The equation of state of the Kondo–Hubbard model on the diamond chain

Spin-½ electrons move on an infinite one-dimensional lattice with sites A, B and C in each cell. Each site i also has a localized spin ½, labelled i′. Each cell's bonds, with the far end's cell offset in brackets, are A–B, A–C, B–A(1), C–A(1). Coordination numbers are 4 for A, and 2 for B and C.

  H = −Σ_bonds t T_ij + Σ_sites [U d_i + J_K S_i·S_i′],

with T_ij = Σ_σ (c†_iσ c_jσ + h.c.), n_i = n_i↑ + n_i↓, d_i = n_i↑ n_i↓ and S_i the spin at i. Here t = 1, U = 5 and J_K = 1.5. Let e(n) be the ground-state energy per site at n electrons per site. What do bounds on it prove about the chemical potential, the charge gap at n = 4/3 and phase separation?

Bounds are rounded outwards (lower ones down, upper ones up), the lines' intercepts down and trial values Φ up. Percentages come from the printed numbers.

Lower bounds come from Anderson's argument. In a symmetry-averaged state equivalent terms have equal means, so one cell of H − μ Σ n_i has the same mean as any cluster operator h with the same total coefficient for each type of term. That mean is at least the lowest level of h over all particle numbers. The equivalent sites are B ~ C. The coefficients are optimized on the sites A0 B0 A1, and then on A0 B0 C0 A1 B1, there with T_ij and S_i·S_j allowed on further pairs, in 5 s a point. Sites are named by position, so B1 is site B of cell 1. Upper bounds are from matrix-product states of bond dimension up to 56. The gap between the two is given relative to the energy that the upper bound gains over uncorrelated sites, filled at random so as to minimize just the on-site terms.

At n = 4/3, with sites numbered from 1 as listed, the coefficients on three sites, at μ = 5.24, round to
  h = −4(T_12 + T_23)/2 + 1.5(S_1·S_1′ + S_3·S_3′)/2 + 3 S_2·S_2′ + 5(d_1 + d_3)/2 + 10 d_2 − 5.24(n_1 + n_3)/2 − 10.48 n_2.
With 0, 1, 2, … electrons the lowest levels are about 0.00, −13.47, −17.60, −20.58, −20.779, −20.26, −16.44. The proved minimum gives e ≥ [−20.7790 + 5.24 × 4]/3 ≥ 0.060.

The table's other lower bounds, including all those on 5 sites, come from separate certificates that are not shown. Unless stated otherwise, what follows uses the better lower bound in each row. Each certificate holds at every density, as a line of slope μ below e(n).
n | lower bound, 3 sites | lower bound, 5 sites | upper bound | uncorrelated sites | gap | the better bound's line
1/6 | −0.599 | −0.584 | −0.539 | −0.188 | 13% | −0.001 − 3.503n
1/3 | −1.166 | −0.989 | −0.912 | −0.375 | 14% | −0.296 − 2.08n
1/2 | −1.436 | −1.261 | −1.122 | −0.563 | 25% | −0.61 − 1.302n
2/3 | −1.607 | −1.422 | −1.327 | −0.750 | 16% | −1.1 − 0.484n
5/6 | −1.606 | −1.450 | −1.375 | −0.938 | 17% | −1.661 + 0.253n
1 | −1.529 | −1.374 | −1.331 | −1.125 | 21% | −3.874 + 2.5n
4/3 | 0.060 | 0.245 | 0.340 | 0.917 | 16% | −7.067 + 5.484n
5/3 | 2.167 | 2.345 | 2.422 | 2.958 | 14% | −9.455 + 7.08n
11/6 | 3.568 | 3.582 | 3.627 | 3.979 | 13% | −12.007 + 8.503n
Exactly, e(0) = 0 and e(2) = 5.

Since e is convex, its slopes on either side of n lie between those of any chords to a lower and a higher density. The best chords give:
  n = 1/6: μ ≥ (−0.584 − 0)/(1/6) ≥ −3.51 and μ ≤ (−0.912 + 0.584)/(1/6) ≤ −1.96
  n = 1/3: μ ≥ (−0.989 + 0.539)/(1/6) ≥ −2.70 and μ ≤ (−1.327 + 0.989)/(1/3) ≤ −1.01
  n = 1/2: μ ≥ (−1.261 + 0.912)/(1/6) ≥ −2.10 and μ ≤ (−1.327 + 1.261)/(1/6) ≤ −0.39
  n = 2/3: μ ≥ (−1.422 + 0.912)/(1/3) ≥ −1.53 and μ ≤ (−1.331 + 1.422)/(1/3) ≤ 0.28
  n = 5/6: μ ≥ (−1.450 + 1.327)/(1/6) ≥ −0.74 and μ ≤ (−1.331 + 1.450)/(1/6) ≤ 0.72
  n = 1: μ ≥ (−1.374 + 1.375)/(1/6) ≥ 0.00 and μ ≤ (0.340 + 1.374)/(1/3) ≤ 5.15
  n = 4/3: μ ≥ (0.245 + 1.331)/(1/3) ≥ 4.72 and μ ≤ (2.422 − 0.245)/(1/3) ≤ 6.54
  n = 5/3: μ ≥ (2.345 − 0.340)/(1/3) ≥ 6.01 and μ ≤ (3.627 − 2.345)/(1/6) ≤ 7.70
  n = 11/6: μ ≥ (3.582 − 2.422)/(1/6) ≥ 6.96 and μ ≤ (5 − 3.582)/(1/6) ≤ 8.51
The charge gap at n = 4/3, the jump of the slope, is at most 6.54 − 4.72 = 1.82. Chords cannot show that it is positive.

If two densities coexist, e is linear between them. That rules out these pairs, and any that enclose them:
  0 and 1/3: mixed with weights 1/2 and 1/2, they have energy at least −0.495, but e(1/6) ≤ −0.539;
  1/6 and 2/3: mixed with weights 2/3 and 1/3, they have energy at least −0.864, but e(1/3) ≤ −0.912;
  1/3 and 5/6: mixed with weights 1/3 and 2/3, they have energy at least −1.297, but e(2/3) ≤ −1.327;
  1/2 and 1: mixed with weights 1/3 and 2/3, they have energy at least −1.337, but e(5/6) ≤ −1.375;
  5/6 and 4/3: mixed with weights 2/3 and 1/3, they have energy at least −0.885, but e(1) ≤ −1.331;
  1 and 5/3: mixed with weights 1/2 and 1/2, they have energy at least 0.485, but e(4/3) ≤ 0.340;
  4/3 and 11/6: mixed with weights 1/3 and 2/3, they have energy at least 2.469, but e(5/3) ≤ 2.422;
  5/3 and 2: mixed with weights 1/2 and 1/2, they have energy at least 3.672, but e(11/6) ≤ 3.627.

At a given μ the density minimizes e − μn. A line a + sn and a trial value Φ of e − μn then require a + (s − μ)n ≤ Φ.
  At μ = −1 the state with n = 2/3 reaches −0.660, so n ≥ (−0.660 + 0.296)/(−2.08 + 1) ≥ 0.33 and n ≤ (−0.660 + 1.661)/(0.253 + 1) ≤ 0.80.
  At μ = 1.5 the state with n = 1 reaches −2.831, so n ≥ (−2.831 + 1.661)/(0.253 − 1.5) ≥ 0.93 and n ≤ (−2.831 + 3.874)/(2.5 − 1.5) ≤ 1.05.
  At μ = 3.5 the state with n = 1 reaches −4.831, so n ≥ (−4.831 + 1.661)/(0.253 − 3.5) ≥ 0.97 and n ≤ (−4.831 + 7.067)/(5.484 − 3.5) ≤ 1.13.
  At μ = 6 the state with n = 4/3 reaches −7.660, so n ≥ (−7.660 + 7.067)/(5.484 − 6) ≥ 1.14 and n ≤ (−7.660 + 9.455)/(7.08 − 6) ≤ 1.67.